Cutting planes from counting electrons and coupling spins: 9 electrons in 8 orbitals of the radical cation of cyclopropenone with its C3–C4 bond stretched to 1.50 Å

C₃H₂O⁺, the radical cation of cyclopropenone (SMILES O=C1C=C1, with its heavy atoms numbered from the left), with its C3–C4 bond stretched from 1.31 to 1.50 Å. It lies in the xy plane. Bond lengths in Å: O–C2 1.16; C2–C3, C2–C4 1.47. We keep 9 electrons in 8 localized ROHF/6-31G* orbitals of the doublet, and freeze the other 18. Filled in the mean field: 1 = sp(O), 2 = σ(C3–C4), 3 = pz(O), 4 = πz(C2–C3–C4). Half filled: 5 = p(O). Empty: 6 = πz*(C3–C4), 7 = πz*(O–C2), 8 = σ*(C3–C4).

H = Σ h_pq E_pq + ½ Σ (pq|rs)(E_pq E_rs − δ_qr E_ps), where E_pq = a_p†a_q + b_p†b_q, and a and b annihilate up and down electrons. Our bounds are for this finite model, defined by these rounded integrals, with h_pq = h_qp, (pq|rs) = (qp|rs) = (rs|pq) and all others zero. Repulsion integrals under 2 were replaced by their mean field. All energies are in millihartree.
h11 = −4763, h22 = −3577, h33 = −4412, h44 = −3227, h55 = −4343, h66 = −2820, h77 = −3319, h88 = −2741, h12 = −13, h34 = −136, h37 = −373, h47 = 184, h58 = −49
(11|11) = 907, (11|22) = 180, (11|33) = 684, (11|44) = 215, (11|55) = 676, (11|66) = 183, (11|77) = 386, (11|88) = 182, (22|22) = 680, (22|33) = 215, (22|44) = 451, (22|55) = 239, (22|66) = 479, (22|77) = 344, (22|88) = 629, (33|33) = 710, (33|44) = 260, (33|55) = 623, (33|66) = 217, (33|77) = 441, (33|88) = 217, (44|44) = 426, (44|55) = 269, (44|66) = 427, (44|77) = 385, (44|88) = 449, (55|55) = 672, (55|66) = 240, (55|77) = 408, (55|88) = 245, (66|66) = 483, (66|77) = 334, (66|88) = 498, (77|77) = 506, (77|88) = 346, (88|88) = 632
(13|13) = 85, (15|15) = 92, (17|17) = 27, (23|23) = 2, (24|24) = 38, (25|25) = 2, (26|26) = 20, (27|27) = 12, (28|28) = 156, (34|34) = 11, (35|35) = 30, (36|36) = 4, (37|37) = 91, (45|45) = 4, (46|46) = 115, (47|47) = 75, (48|48) = 20, (56|56) = 4, (57|57) = 7, (58|58) = 4, (67|67) = 41, (68|68) = 35, (78|78) = 7
(11|12) = −5, (11|34) = 18, (11|37) = 173, (11|47) = −57, (22|12) = 4, (22|34) = −27, (22|37) = −51, (22|47) = 69, (22|58) = 10, (33|34) = 31, (33|37) = 136, (33|47) = −74, (33|58) = 3, (44|12) = 4, (44|34) = −5, (44|37) = −53, (44|47) = 9, (44|58) = 11, (55|34) = 21, (55|37) = 117, (55|47) = −54, (55|58) = 4, (66|12) = 3, (66|34) = −23, (66|37) = −47, (66|47) = 61, (66|58) = 7, (77|12) = 4, (77|34) = 31, (77|37) = −26, (77|47) = −85, (77|58) = 10, (88|12) = 3, (88|34) = −26, (88|37) = −50, (88|47) = 69, (88|58) = 9
(12|37) = −2, (13|14) = −3, (13|17) = 45, (14|17) = −3, (15|28) = −2, (15|46) = −3, (17|27) = 2, (23|24) = −8, (23|27) = −4, (23|68) = −7, (24|27) = 20, (24|56) = 5, (24|68) = 33, (25|28) = −4, (25|46) = −3, (25|67) = −2, (26|38) = −4, (26|45) = 2, (26|48) = 20, (26|78) = 12, (27|56) = 3, (27|68) = 19, (28|36) = −19, (28|46) = 100, (28|67) = 62, (34|37) = −5, (34|47) = −27, (35|57) = 13, (36|46) = −21, (36|67) = −13, (37|47) = 9, (37|58) = −3, (38|48) = −4, (38|78) = −2, (45|48) = 3, (46|67) = 66, (47|58) = −2, (48|78) = 12, (56|68) = 5

How far can a lower bound on the energy E of the lowest doublet be raised by linear inequalities that can be derived by hand, with no new matrix conditions? The variational 2-RDM (two-electron reduced density matrix) lower bound, or bootstrap, is a semidefinite program. Its unknowns are the one- and two-body moments (expectation values), and it minimizes ⟨H⟩ under conditions that the true state meets. The moments that it finds, the minimizer, need not be those of any state. They can be taken real, and averaged over spin rotations and the changes of orbitals' signs that leave H unchanged. For an open shell, averaging over rotations makes the program smaller but the bound weaker. We start with the sum rules ⟨N⟩ = 9, ⟨E_pq N⟩ = 9⟨E_pq⟩ and ⟨S²⟩ = ¾, and with ⟨O†O⟩ ≥ 0 for every O that removes two electrons (the P condition), adds two (Q) or moves one (G). At each step we try several further conditions, and keep the cheapest that gains at least two thirds as much as the best.

For orbital 1, say, n1 = E11, m1 = 2 − n1, q1 = n1 − 1, S1 is its spin, and z1, s1 and d1 project on zero, single and double occupation. A configuration lists the number of electrons in each orbital. The upper bound comes from a trial state, here the lowest doublet eigenvector, at −22410.037. Its main configurations, with their weights rounded down, are 22221000 94.1%, 22201200 2.2%, 21211101 1.1%, 20221002 0.63%, 22021020 0.47%, 22201020 0.36%. Numbers are computed in floating point unless they are called proved. Proved bounds are rounded outwards. Unproved energies and gains can be off by 1 in their last digit, as we round them so that they add up. Working uses the printed numbers, an expectation value given without working uses the unrounded moments, and a 0 may be a small number rounded.

Step 1. P, Q and G give −22422.781, which leaves a gap of 12.744. We show a few of the moments, rounded, in units of 10⁻³. We mostly pick ones that differ a lot from the trial state's, or that a test below depends on.
moment | meaning | trial state | minimizer
d7 | πz*(O–C2) doubly occupied | 9 | 21
q5 | excess electrons in p(O) | 0 | 37
s5 | p(O) singly occupied | 1000 | 963
m2q5 | holes in σ(C3–C4) times excess electrons in p(O) | 0 | −10
S5·S7 | spin correlation of p(O) and πz*(O–C2) | −2 | −13
E73 | an electron from pz(O) to πz*(O–C2) | −41 | −60
E74² | a pair from πz(C2–C3–C4) to πz*(O–C2) | −119 | −196
Against the trial state, the minimizer changes the terms of H that move no electrons by +24.08. Among the others, it saves most on moving an electron from pz(O) to πz*(O–C2) (−9.08), then a pair from πz(C2–C3–C4) to πz*(O–C2) (−5.81), then a pair from pz(O) to πz*(O–C2) (−5.12).

To find the numbered tests, we scan thousands of simple inequalities at the minimizer, and pick a few that it breaks, favouring short ones with a large estimated gain.

(1) X = m2 + q5 − n8 takes integer values, so X² ≥ X.
⟨X⟩ = ⟨m2 + q5 − n8⟩ = 33 + 37 − 30 = 40
⟨X²⟩ = ⟨1 + m2 + n8 + 2 z2 − s5 + 2 d8 + 2 m2q5 − 2 m2n8 − 2 q5n8⟩ = 1000 + 33 + 30 + 2(10) − 963 + 2(8) + 2(−10) − 2(48) − 2(−3) = 26
⟨½X(X − 1)⟩ = ½(26) − ½(40) = −7, which is impossible. The trial state gives 0.9.

(2) An odd number of electrons in p(O) leaves a net spin. With Y = q5 and T = S5 + 2 S7, Y + 2Tz is odd, so its square is at least 1, and averaging over rotations gives 3Y² + 4T² ≥ 3.
⟨Y²⟩ = ⟨1 − s5⟩ = 1000 − 963 = 37
⟨T²⟩ = ⟨¾ s5 + 3 s7 + 4 S5·S7⟩ = ¾(963) + 3(4) + 4(−13) ≈ 682
⟨3Y² + 4T² − 3⟩ = 3(37) + 4(682) − 3000 = −161, which is impossible. The trial state gives 11.5.

(3) The spin of πz*(O–C2) can't pair fully with pz(O) and p(O) at once. They have spin j ≤ 1, and its product with a spin ½ is at least −(j + 1)/2. So S7·(S3 + S5) ≥ −s7.
⟨s7 + S3·S7 + S5·S7⟩ = 4 + (−4) + (−13) = −13, which is impossible. The trial state gives 1.2.

A triangle inequality says that the probabilities of an occupation pattern on three spin orbitals and of its opposite have a nonnegative sum.
A condition's cost is its number of Lagrange multipliers: one for an equation or inequality, and r(r + 1)/2 for each spin block with r rows, which makes 6304 for P, Q and G. Its gain is the rise in the bound when we add it and solve again.
condition | cost | gain
(1) alone | 1 | 0.133
(2) alone | 1 | 0.430
(3) alone | 1 | 0.822
(1), (2) and (3) | 3 | 1.013
(2) for every choice of orbitals | 56 | 0.616
(1) for every choice of orbitals | 168 | 0.133
(3) for every choice of orbitals | 168 | 1.285
all triangle inequalities | 1120 | 1.470
We keep (1), (2) and (3), and the gap falls to 11.731.

Step 2. The unit is now 10⁻⁴.
moment | meaning | trial state | minimizer
q5 | excess electrons in p(O) | 0 | 307
m4n7 | holes in πz(C2–C3–C4) times electrons in πz*(O–C2) | 171 | 815
S2·S6 | spin correlation of σ(C3–C4) and πz*(C3–C4) | 30 | 69
S4·S5 | spin correlation of πz(C2–C3–C4) and p(O) | −1 | 211
E73 | an electron from pz(O) to πz*(O–C2) | −405 | −530

(4) An odd number of electrons in pz(O), πz(C2–C3–C4) and πz*(O–C2) leaves a net spin. With Y = m3 + m4 − n7 − 1 and T = S3 + S4 + S7, Y + 2Tz is odd, so 3Y² + 4T² ≥ 3.
⟨Y²⟩ = ⟨1 − m3 − m4 + 3 n7 + 2 z3 + 2 z4 + 2 d7 + 2 m3m4 − 2 m3n7 − 2 m4n7⟩ = 10000 − 496 − 1010 + 3(439) + 2(123) + 2(377) + 2(202) + 2(310) − 2(588) − 2(815) = 9029
⟨T²⟩ = ⟨¾ s3 + ¾ s4 + ¾ s7 + 2 S3·S4 + 2 S3·S7 + 2 S4·S7⟩ = ¾(249) + ¾(256) + ¾(35) + 2(−30) + 2(−35) + 2(−22) = 231
⟨3Y² + 4T² − 3⟩ = 3(9029) + 4(231) − 30000 = −1989, which is impossible. The trial state gives 156.

(5) The spin of πz*(C3–C4) can couple to σ(C3–C4) only while that holds one electron, and S2·S6 is −¾ in a singlet and ¼ in a triplet. So S2·S6 ≤ ¼ s2.
⟨¼ s2 − S2·S6⟩ = ¼(148) − 69 = −32, which is impossible. The trial state gives 2.6.

(6) An orbital that is empty or doubly occupied acts as a spin ½ (Anderson's pseudospin), which adding a pair flips. W = ¼[(n2 − 1)(n5 − 1) + (E25² + E52²)] is a product of the pseudospins of σ(C3–C4) and p(O). It is ¼ or −¾ if neither is singly occupied, and otherwise 0. So W ≤ ¼(1 − s5).
⟨¼(1 − s5) − W⟩ = ⟨¼ − ¼ q5 − ¼ s5 + ¼ m2q5 − ½ E52²⟩ = 2500 − ¼(307) − ¼(9692) + ¼(−75) − ½(13) = −25, which is impossible. The trial state gives 0.2.

condition | cost | gain
(4) alone | 1 | 0.404
(5) alone | 1 | 0.149
(6) alone | 1 | 0.023
(4), (5) and (6) | 3 | 0.592
(4) for every choice of orbitals | 56 | 0.666
(5) for every choice of orbitals | 56 | 0.298
(6) for every choice of orbitals | 56 | 0.029
all triangle inequalities | 1120 | 0.716
We keep (4), (5) and (6), and the gap falls to 11.139.

Step 3.
moment | meaning | trial state | minimizer
d8 | σ*(C3–C4) doubly occupied | 71 | 84
S2·S5 | spin correlation of σ(C3–C4) and p(O) | −1 | −181
S4·S5 | spin correlation of πz(C2–C3–C4) and p(O) | −1 | 171
S4·S8 | spin correlation of πz(C2–C3–C4) and σ*(C3–C4) | 29 | 53
E74² | a pair from πz(C2–C3–C4) to πz*(O–C2) | −1186 | −1940

(7) W = 3 S2·S8 − 5 S4·S8 vanishes unless σ*(C3–C4) has an unpaired electron. If only orbital 2 has one too, W ≥ −9/4, and if only 4 has, W ≥ −5/4. If both have, W is −½ in the quartet and −3 or 4 in the doublets. So W ≥ −3 s8.
⟨3 s8 + 3 S2·S8 − 5 S4·S8⟩ = 3(132) + 3(−85) − 5(53) = −124, which is impossible. The trial state gives 21.8. Mixing in 124/145.8 ≈ 85% of the trial state would repair it, so alone it can close at most that much of the gap.

(8) While σ(C3–C4) holds one electron, the other orbitals have spin 0 or 1, to make ½ in all. Then S2·S = ½(S² + S2² − (S − S2)²) is ¾ or −¼. So S2·S ≥ −¼ s2.
⟨S2·S⟩ = ⟨¾ s2 + S1·S2 + S2·S3 + S2·S4 + S2·S5 + S2·S6 + S2·S7 + S2·S8⟩ = ¾(156) + 0 + (−9) + (−91) + (−181) + 39 + (−5) + (−85) = −215
⟨¼ s2 + S2·S⟩ = ¼(156) + (−215) = −176, which is impossible. The trial state gives 32. So alone it can close at most 176/208 ≈ 85% of the gap.

(9) The spin of p(O) can couple to πz(C2–C3–C4) only while that holds one electron. So S4·S5 ≤ ¼ s4.
⟨¼ s4 − S4·S5⟩ = ¼(219) − 171 ≈ −116, which is impossible. The trial state gives 41. So alone it can close at most 116/157 ≈ 74% of the gap.

condition | cost | gain
(7) alone | 1 | 0.109
(8) alone | 1 | 0.042
(9) alone | 1 | 0.054
(8) for every choice of orbitals | 8 | 0.068
(9) for every choice of orbitals | 56 | 0.140
(7) for every choice of orbitals | 336 | 0.167
all triangle inequalities | 1120 | 0.246
We keep (7) for every choice of orbitals, and the gap falls to 10.972.

Step 4.
moment | meaning | trial state | minimizer
q5 | excess electrons in p(O) | 0 | 263
m2m4 | holes in σ(C3–C4) times holes in πz(C2–C3–C4) | 147 | 328
m2n8 | holes in σ(C3–C4) times electrons in σ*(C3–C4) | 408 | 483
S6·S8 | spin correlation of πz*(C3–C4) and σ*(C3–C4) | −53 | −71
E74² | a pair from πz(C2–C3–C4) to πz*(O–C2) | −1186 | −1915
Against the trial state, the minimizer changes the terms of H that move no electrons by +18.29. Among the others, it saves most on moving a pair from πz(C2–C3–C4) to πz*(O–C2) (−5.46), then an electron from pz(O) to πz*(O–C2) (−5.13), then a pair from pz(O) to πz*(O–C2) (−4.75).

(10) An odd number of electrons in σ(C3–C4), πz(C2–C3–C4) and σ*(C3–C4) leaves a net spin. With Y = m2 − m4 − n8 + 1 and T = S2 + S4 + S8, Y + 2Tz is odd, so 3Y² + 4T² ≥ 3.
⟨Y²⟩ = ⟨1 + 3 m2 − m4 − n8 + 2 z2 + 2 z4 + 2 d8 − 2 m2m4 − 2 m2n8 + 2 m4n8⟩ = 10000 + 3(341) − 967 − 299 + 2(94) + 2(370) + 2(80) − 2(328) − 2(483) + 2(208) = 9639
⟨T²⟩ = ⟨¾ s2 + ¾ s4 + ¾ s8 + 2 S2·S4 + 2 S2·S8 + 2 S4·S8⟩ = ¾(152) + ¾(228) + ¾(138) + 2(−79) + 2(−84) + 2(33) = 128.5
⟨3Y² + 4T² − 3⟩ = 3(9639) + 4(128.5) − 30000 = −569, which is impossible. The trial state gives 123. So alone it can close at most 569/692 ≈ 82% of the gap.

(11) The spin of σ*(C3–C4) can't pair fully with σ(C3–C4) and πz*(C3–C4) at once. They have spin j ≤ 1. So S8·(S2 + S6) ≥ −s8.
⟨s8 + S2·S8 + S6·S8⟩ = 138 + (−84) + (−71) = −17, which is impossible. The trial state gives 2.4.

(12) X = m2 − n8, or 2 less the electrons in σ(C3–C4) and σ*(C3–C4), takes integer values, so X² ≥ X.
⟨X⟩ = ⟨m2 − n8⟩ = 341 − 299 = 42
⟨X²⟩ = ⟨m2 + n8 + 2 z2 + 2 d8 − 2 m2n8⟩ = 341 + 299 + 2(94) + 2(80) − 2(483) = 22
⟨½X(X − 1)⟩ = ½(22) − ½(42) = −10, which is impossible. The trial state gives 8.6. So alone it can close at most 10/18.6 ≈ 54% of the gap.

condition | cost | gain
(10) alone | 1 | 0.072
(11) alone | 1 | 0.070
(12) alone | 1 | 0.047
(10), (11) and (12) | 3 | 0.151
(12) for every choice of orbitals | 28 | 0.047
(9) for every choice of orbitals | 56 | 0.015
(10) for every choice of orbitals | 168 | 0.076
(11) for every choice of orbitals | 168 | 0.125
all triangle inequalities | 1120 | 0.175
We keep (10), (11) and (12), and the gap falls to 10.821.

One more scan finds no promising inequality that differs much from the earlier tests, so we stop.

Erdahl's T1 condition is ⟨O†O + OO†⟩ ≥ 0 for any sum O of products of three annihilators. The three-body terms cancel. T2 is like T1, but for products of a creator followed by two annihilators. T2′ extends T2 by letting each of its two squares add its own single annihilators, on any of the same orbitals, to O.
These four additions cost 345, and close 15% of the gap. Leaving out each addition in turn would lose 0.490, 0.416, 0.147 and 0.151. For comparison, P, Q and G would leave 6.256 with all of T1 at a cost of 15792, or 0.407 with all of T2′ at a cost of 164856. On top of all of T2′, our inequalities would add next to nothing.

For the member of the multiplet with Sz = S, which S₊ annihilates, instead of the average over rotations, P, Q and G alone would cost 18200 and leave an energy gap of 9.229.

For the conditions that we kept, the Lagrange multipliers write H as a constant plus terms with nonnegative expectation values (a sum-of-squares certificate, too long to print). Rounding them and the trial state, checking in exact arithmetic and rounding the result outwards proves −22420.858 ≤ E ≤ −22410.036.
Evaluating the certificate in the trial state shows where the remaining gap is, rounded so as to add up: 2.416 in P, 1.274 in Q, 6.698 in G, 0.166 in (1), (2) and (3), 0.049 in (4), (5) and (6), 0.144 in (7) for every choice of orbitals and 0.074 in (10), (11) and (12).